Proving the ground-state spin of a ligand-bridged chain of three spin-1 ions, with an extra electron as the hopping varies

The cluster has eight orbitals and 11 electrons, with model parameters in eV:
- ions A, B and C: orbitals d₁ and d₂ at ε = −10; U = 8, J = 1
- ligands L and M: orbital p at ε = 0; no interaction
Each atom has Σ εᵢnᵢ + U Σ nᵢ↑nᵢ↓, plus Kanamori's (U − 5J/2)nᵢnⱼ − 2J Sᵢ·Sⱼ + J(c†ᵢ↑c†ᵢ↓cⱼ↓cⱼ↑ + h.c.) for each pair of its orbitals. The hopping −t Σσ (c†ᵢσ cⱼσ + h.c.) has t = 1.2 for A(d₁)–L(p), B(d₁)–L(p), B(d₁)–M(p) and C(d₁)–M(p).

Let H(λ) be this Hamiltonian with every hopping multiplied by λ. E(S) is the finite model's lowest energy with 11 electrons and total spin S. Which spin is lowest at each point of 1.2 ≤ λ ≤ 2?

Lower bounds are rounded down, intervals where the spin is proved are rounded inwards, and those that contain a crossing outwards. Percentages come from the printed intervals.

Values on a grid prove nothing in between, but each E is a minimum of functions linear in λ, and so is concave. It therefore lies above the chord through any two lower bounds, between their points, and below the straight line ⟨H(λ)⟩ of any one trial state, whose slope is that state's hopping energy per unit λ. The lower bounds below come from verified Cholesky factorizations (the numbers of multiplets are 1008 for S = 1/2 and 504 for S = 3/2; 3.0 s in all), and the lines from the lowest state at each point, rounded upwards.

λ | E(1/2) ≥ | line above E(1/2) | E(3/2) ≥ | line above E(3/2) | other spins ≥
1.2 | −42.7132 | −39.4399 − 2.7276λ | −42.6989 | −39.7167 − 2.485λ | −42.6615
1.3 | −42.9950 | −39.2156 − 2.9071λ | −42.9539 | −39.5561 − 2.6135λ | −42.8982
1.4 | −43.2943 | −38.9878 − 3.0759λ | −43.2752 | −38.5331 − 3.3871λ | −43.1429
1.46 | −43.4817 | −38.8505 − 3.172λ | −43.4820 | −38.3615 − 3.5071λ | −43.2933
1.5 | −43.6099 | −38.759 − 3.2338λ | −43.6238 | −38.2512 − 3.5816λ | −43.3948
1.7 | −44.2856 | −38.3076 − 3.5164λ | −44.3730 | −37.7516 − 3.8948λ | −43.9170
2 | −45.4365 | −37.1733 − 4.1315λ | −45.5940 | −37.1497 − 4.2221λ | −44.7372

The lines above E(3/2) from λ = 1.7 and 2 meet at λ ≈ 1.83899, at a height of −44.9141. The nearest rival chord, under E(1/2), is at −44.8188 there and clears both ends too, so S = 3/2 on that whole interval. Between λ = 1.4 and 1.46, the chord under E(3/2) minus the line −38.9878 − 3.0759λ above E(1/2) goes from 0.01886 to −0.003386, which gives S = 1/2 from 1.4 up to 1.450. Between λ = 1.5 and 1.46, the chord under E(1/2) minus the line −38.2512 − 3.5816λ above E(3/2) goes from 0.0137 to −0.001364, which gives S = 3/2 from 1.5 down to 1.464. The points were chosen one at a time, each near the middle of a long stretch that was still open. Using every interval's chords and the lines from its two ends, they decide this much:

point added | proved | share of the range left open
1.2 and 2 | S = 1/2 on (1.2, 1.215); S = 3/2 on (1.808, 2) | 74%
1.5 | S = 1/2 on (1.2, 1.239); S = 3/2 on (1.477, 1.691) and (1.724, 2) | 34%
1.4 | S = 1/2 on (1.2, 1.291) and (1.303, 1.445); S = 3/2 on (1.468, 1.691) and (1.724, 2) | 8.5%
1.7 | S = 1/2 on (1.2, 1.291) and (1.303, 1.445); S = 3/2 on (1.468, 2) | 4.4%
1.46 | S = 1/2 on (1.2, 1.291) and (1.303, 1.458); S = 3/2 on (1.46, 2) | 1.8%
1.3 | S = 1/2 on (1.2, 1.4586); S = 3/2 on (1.4596, 2) | 0.13%

The doublet and the quartet cross somewhere in 1.4586 ≤ λ ≤ 1.4596. At λ = 1.46 their lines' slopes are −3.172 and −3.5071, so raising λ favours the quartet.